Lower bounds from smaller clusters, for charges (+3, −1, +1, −1, −2) of masses (10, 1.5, 1, 1, 1)

Five point charges move in continuous three-dimensional space, with H = Σ pᵢ²/2mᵢ + Σᵢ<ⱼ qᵢqⱼ/rᵢⱼ and ħ = 1. Particles 1 to 5 have charges +3, −1, +1, −1, −2 and masses 10, 1.5, 1, 1, 1. E is the bottom of the spectrum, at zero total momentum. Labels such as 12 name groups of particles. Bound E by splitting H.

Bounds are rounded outwards (lower ones down, upper ones up). Gaps, and percentages of them, come from the printed numbers.

If H is split into pieces, E is at least the sum of their ground energies. An attraction −g/r with kinetic energy νk²/2, where the momentum k is conjugate to the separation, has the ground energy −g²/(2ν). An isolated pair has ν = 1/mᵢ + 1/mⱼ:
attracting pairs | g | ν | energy alone
12 | 3 | 23/30 | −5.870
14 | 3 | 1.1 | −45/11
15 | 6 | 1.1 | −16.36
23 | 1 | 5/3 | −0.3
34 | 1 | 2 | −0.25
35 | 2 | 2 | −1

Drop the repulsions (13, 24, 25, 45) and divide each particle's kinetic energy equally among its attractions. Rounded down, the pairs get ν₁₂ = 11/30; ν₁₄ = ν₁₅ = 8/15; ν₂₃ = 2/3; ν₃₄ = ν₃₅ = 5/6, so E ≥ −½[9/(11/30) + 9/(8/15) + 36/(8/15) + 1/(2/3) + 1/(5/6) + 4/(5/6)] ≥ −58.211. Better, particle 1 gives all to 15; 2 gives all to 12; 3 gives 0.29 to 23, 0.14 to 34 and 0.57 to 35; 4 gives 0.86 to 14 and 0.14 to 34; 5 gives all to 15. Then ν₁₂ = 2/3; ν₁₄ = 0.86; ν₁₅ = 1.1; ν₂₃ = 0.29; ν₃₄ = 0.28; ν₃₅ = 0.57, and E ≥ −½[9/(2/3) + 9/0.86 + 36/1.1 + 1/0.29 + 1/0.28 + 4/0.57] ≥ −35.365.

At zero total momentum p₁ can be eliminated, and any combination Σcₙpₙ with cⱼ − cᵢ = 1 (and c₁ = 0) is conjugate to the separation of i and j. A semidefinite program picks
k₁₂ = p₂ + 0.172p₃ + 0.08p₄ + 0.039p₅, ν₁₂ = 0.729
k₁₄ = 0.043p₂ + 0.129p₃ + p₄ + 0.023p₅, ν₁₄ = 1.002
k₁₅ = 0.072p₂ + 0.176p₃ + 0.079p₄ + p₅, ν₁₅ = 1.078
k₂₃ = −0.251p₂ + 0.749p₃ + 0.049p₄ + 0.017p₅, ν₂₃ = 0.441
k₃₄ = −0.023p₂ − 0.593p₃ + 0.407p₄ − 0.013p₅, ν₃₄ = 0.489
k₃₅ = −0.044p₂ − 0.85p₃ − 0.067p₄ + 0.15p₅, ν₃₅ = 0.841
To three decimals, Σνk² is 0.766p₂² + 1.099p₃² + 1.099p₄² + 1.099p₅² + 0.2p₂·p₃ + 0.2p₂·p₄ + 0.2p₂·p₅ + 0.201p₃·p₄ + 0.199p₃·p₅ + 0.2p₄·p₅, and twice the kinetic energy is 0.767p₂² + 1.1p₃² + 1.1p₄² + 1.1p₅² + 0.2p₂·p₃ + 0.2p₂·p₄ + 0.2p₂·p₅ + 0.2p₃·p₄ + 0.2p₃·p₅ + 0.2p₄·p₅. Unrounded, the latter minus the former is positive semidefinite. So E ≥ −½[9/0.729 + 9/1.002 + 36/1.078 + 1/0.441 + 1/0.489 + 4/0.841] ≥ −31.896.

A triple can also keep part of a repulsion. Each takes a positive part of the kinetic form, which fixes its three ν (rounded here, with their shares of the isolated values; the rest of each is spent in triples that lack that pair). Its energy is at least inf (hφ)/φ for its Hamiltonian h and any φ > 0 (Barta). Here log φ is a polynomial of 255 terms in compactified distances, and Bernstein expansions verify the infimum. With optimized shares:
124: potential −0.51/r₁₂ − 0.69/r₁₄ + 0.67/r₂₄, with ν₁₂ = 0.1899 (25%), ν₁₄ = 0.3458 (31%), ν₂₄ = 0.3092 (19%). Its pair 14 alone would have −0.6884, and the triple is above −0.6959.
125: potential −2.13/r₁₂ − 3.12/r₁₅ + 2/r₂₅, with ν₁₂ = 0.4247 (55%), ν₁₅ = 0.5624 (51%), ν₂₅ = 0.7600 (46%). Its pair 15 alone would have −8.654, and the triple is above −8.8301.
145: potential −2.07/r₁₄ − 1.62/r₁₅ + 2/r₄₅, with ν₁₄ = 0.5183 (47%), ν₁₅ = 0.2990 (27%), ν₄₅ = 0.5942 (30%). Its pair 15 alone would have −4.389, and the triple is above −4.4373.
123: potential −0.36/r₁₂ − 0.68/r₂₃ + 0.63/r₁₃, with ν₁₂ = 0.1513 (20%), ν₂₃ = 0.5183 (31%), ν₁₃ = 0.1455 (13%). Its pair 23 alone would have −0.4461, and the triple is above −0.4495.
234: potential −0.32/r₂₃ − 0.51/r₃₄ + 0.33/r₂₄, with ν₂₃ = 0.5172 (31%), ν₃₄ = 0.7411 (37%), ν₂₄ = 0.0235 (1.4%). Its pair 34 alone would have −0.1755, and the triple is above −0.1909.
134: potential −0.24/r₁₄ − 0.49/r₃₄ + 0.36/r₁₃, with ν₁₄ = 0.2042 (19%), ν₃₄ = 0.6255 (31%), ν₁₃ = 0.1232 (11%). Its pair 34 alone would have −0.1919, and the triple is above −0.1945.
135: potential −1.26/r₁₅ − 2/r₃₅ + 2.01/r₁₃, with ν₁₅ = 0.2386 (22%), ν₃₅ = 0.6174 (31%), ν₁₃ = 0.1453 (13%). Its pair 15 alone would have −3.327, and the triple is above −3.3475.
No attraction goes to 235 or 345. So E ≥ −0.6959 − 8.8301 − 4.4373 − 0.4495 − 0.1909 − 0.1945 − 3.3475 ≥ −18.146.

From above, 300 correlated Gaussians give E ≤ −17.719, in ball arithmetic. Relative to that energy:
pieces | E ≥ | gap | seconds
pairs, equal shares | −58.211 | 229% | –
pairs, tuned shares | −35.365 | 99.6% | –
pairs, mixed momenta | −31.896 | 80% | 0.04
triples | −18.146 | 2.4% | 140
Thus −18.146 ≤ E ≤ −17.719, from the row for triples. Triples close 97% of the gap that pairs leave.

The rest is uncertified. The triples' own trial energies add up to −18.055, so up to about 21% of their gap comes from bounding them, and the rest from the splitting. With the repulsions dropped, the best triples would give about −31.4. In the Gaussian state the repulsion is 0.0235 (13), 0.00783 (24), 3.58 (25) and 0.0157 (45), or 26% of the pairs' gap of 14.177. Each triple's mean in that state exceeds its bound. The last column is the loss, relative to |E|, of the best splitting without that triple and its copies.
triple | mean | excess, over all copies | loss without it
124 | −0.6309 | 0.0650 | 1.9%
125 | −8.7190 | 0.1111 | 25%
145 | −4.3416 | 0.0957 | 16%
123 | −0.3982 | 0.0513 | 1.4%
234 | −0.1617 | 0.0292 | 0.75%
134 | −0.1654 | 0.0291 | 0.51%
135 | −3.3022 | 0.0453 | 11%

The relaxations' optimal ⟨1/r⟩, beside the Gaussian state's:
pairs | coupling | pairs' optimum | triples' optimum | Gaussians
12 | −3 | 4.12 | 2.0 | 2.29
13 | +3 | dropped | 0.36 | 0.00783
14 | −3 | 2.99 | 0.87 | 0.00783
15 | −6 | 5.57 | 5.2 | 5.27
23 | −1 | 2.27 | 0.58 | 0.00783
24 | +1 | dropped | 0.38 | 0.00783
25 | +2 | dropped | 1.5 | 1.79
34 | −1 | 2.04 | 0.62 | 0.500
35 | −2 | 2.38 | 0.42 | 0.00783
45 | +2 | dropped | 0.70 | 0.00783